Free energy of the Ising antiferromagnet in a field on the close-packed triangular bilayer

The infinite close-packed triangular bilayer has sites A and B in each cell (x,y). The bonds are A–A(1,0), A–A(0,1), A–A(1,−1), A–B, A–B(−1,0), A–B(0,−1), B–B(1,0), B–B(0,1), B–B(1,−1) and their translates, where a bare letter means cell 0. Each site has a spin + or −, and δᵢⱼ is 1 for equal spins and 0 otherwise, while uᵢ is 1 for + and 0 for −. The Boltzmann weight has a factor (2/3)^δᵢⱼ for each bond and 4^uᵢ for each site. Up to a shift of the energy's zero, that is H = −ΣJσᵢσⱼ − hΣσᵢ with βJ = −0.203 and βh = 0.693. Z sums these weights on a box of N sites with free boundaries. Bound p = lim (ln Z)/N, which is −βf per site.

Bounds are rounded outwards (lower ones down, upper ones up). Gaps and percentages come from the printed numbers.

Give the states +, − independent probabilities (5/8, 3/8) on every site. By Gibbs–Bogoliubov, p is at least any state's entropy plus its mean log weight, here 0.66156 + (153/64) ln(2/3) + (5/8) ln 4, so p ≥ 0.5586.

Order the sites by y, then x, then letter, and write the weight as a product of one factor W per site, which depends on that site and on a few earlier ones, its shield. Summing over the last site turns its W into a number R(shield), and so on backwards, so each site multiplies Z by between min R and max R. Moving a positive factor from some sites in one W to their translates in another leaves p unchanged, and can make R more even. Each site is numbered 0, and its shield 1, 2, … is the first k of its list, but always includes those before the semicolon, with which it interacts.
A: B(−1,0), A(−1,0), A(1,−1), B(0,−1), A(0,−1); B(1,−1), A(2,−1), B(2,−1), B(−2,0), A(3,−1), A(−2,0)
B: A, B(−1,0), B(1,−1), B(0,−1); B(2,−1), A(2,−1), A(1,−1), A(3,−1), A(−1,0), B(3,−1), B(−2,0)

With nothing moved, only the sites that interact with site 0 matter.
A: W = (2/3)^(δ₀₁ + δ₀₂ + δ₀₃ + δ₀₄ + δ₀₅) · 4^u₀. The 32 sums run from R(++++−) = 64/81 + 2/3 = 118/81 to R(−−−−−) = 4 + 32/243 = 1004/243.
B: W = (2/3)^(δ₀₁ + δ₀₂ + δ₀₃ + δ₀₄) · 4^u₀, so R(++++) = 64/81 + 1 = 145/81, R(+++−) = R(++−+) = R(+−++) = R(−+++) = 32/27 + 2/3 = 50/27, R(+−−−) = R(−+−−) = R(−−+−) = R(−−−+) = 8/3 + 8/27 = 80/27, R(−−−−) = 4 + 16/81 = 340/81, and otherwise R = 20/9.
Hence 118/81 × 145/81 ≤ e^(2p) ≤ 1004/243 × 340/81, and 0.479 ≤ p ≤ 1.427.

At k = 4, move factors from 3,4 of A to 0,1 of A; 3 of A to 0 of A; 5 of A to 0 of A; 2 of B to 0 of B; 3 of B to 0 of B and 4 of B to 0 of B.
A: W = (2/3)^(δ₀₁ + δ₀₂ + δ₀₃ + δ₀₄ + δ₀₅) · 4^u₀ · (7/6)^(δ₀₁ − δ₃₄) · (5/6)^(u₀ − u₃) · (3/4)^(u₀ − u₅). The 32 sums run from R(++++−) = 0.5926 + 0.6857 ≈ 1.278 to R(−−+−+) = 1.778 + 0.553 = 2.331.
B: W = (2/3)^(δ₀₁ + δ₀₂ + δ₀₃ + δ₀₄) · 4^u₀ · (5/6)^(3u₀ − u₂ − u₃ − u₄), so R(++++) = 0.790 + 1.728 = 2.518, R(+++−) = R(++−+) = R(+−++) = 1.948, R(++−−) = R(+−+−) = R(+−−+) = 1.235 + 0.533 = 1.768, R(+−−−) = 1.840, R(−+++) = 2.337, R(−++−) = R(−+−+) = R(−−++) = 2.121, R(−+−−) = R(−−+−) = R(−−−+) = 2.207, R(−−−−) = 2.512.
Hence, rounding outwards, 1.278 × 1.767 ≤ e^(2p) ≤ 2.331 × 2.519, and 0.407 ≤ p ≤ 0.886.

Next, arbitrary moved factors are optimized for each side separately, the lower one by a local search. The upper bound is then the Markov entropy decomposition, which replaces the entropy per site by that of a site given its shield. Gaps are relative to Δ = p − 0.4740, the gain over uniformly random states, which is 0.145 at the midpoint of the best bounds.
k | shield states | p ≥ | p ≤ | gap/Δ | time
4 | 48 | 0.579 | 0.645 | 46% | 0.3 s
5 | 64 | 0.583 | 0.644 | 42% | 0.3 s
6 | 128 | 0.597 | 0.639 | 29% | 0.2 s
7 | 256 | 0.610 | 0.626 | 11% | 0.4 s
8 | 512 | 0.613 | 0.624 | 7.6% | 0.7 s
9 | 1,024 | 0.6155 | 0.6219 | 4.4% | 2 s
10 | 2,048 | 0.6158 | 0.6213 | 3.8% | 7 s
11 | 4,096 | 0.6173 | 0.6198 | 1.7% | 38 s

Adding A(2,−1) for A and A(1,−1) for B at k = 7 divides the gap by 2.6, while adding B(2,−1) for B at k = 5 removes 7.6% of it. The Bethe approximation, 0.6399, lies 14% of Δ above the best upper bound. At k = 8, the upper bound is 1.427 with nothing moved, 0.885 with one-site factors, 0.627 with pairs, 0.625 with triples and 0.624 with four-site factors, as with all factors.

The local distribution that attains the k = 11 upper bound has, uncertified, ⟨δᵢⱼ⟩ = 0.466 and ⟨uᵢ⟩ = 0.612, against 0.531 and 0.625 in the product state. With the weight 4^(uᵢ) changed to w^(uᵢ), the bounds on p are these.
w | product state ≥ | k = 8 ≥ | k = 8 ≤
5/3 | 0.047 | 0.107 | 0.120
5/2 | 0.276 | 0.333 | 0.346
3 | 0.383 | 0.439 | 0.452
4 | 0.558 | 0.613 | 0.624
5 | 0.699 | 0.7521 | 0.7622
6 | 0.817 | 0.8687 | 0.8782
10 | 1.164 | 1.2095 | 1.2174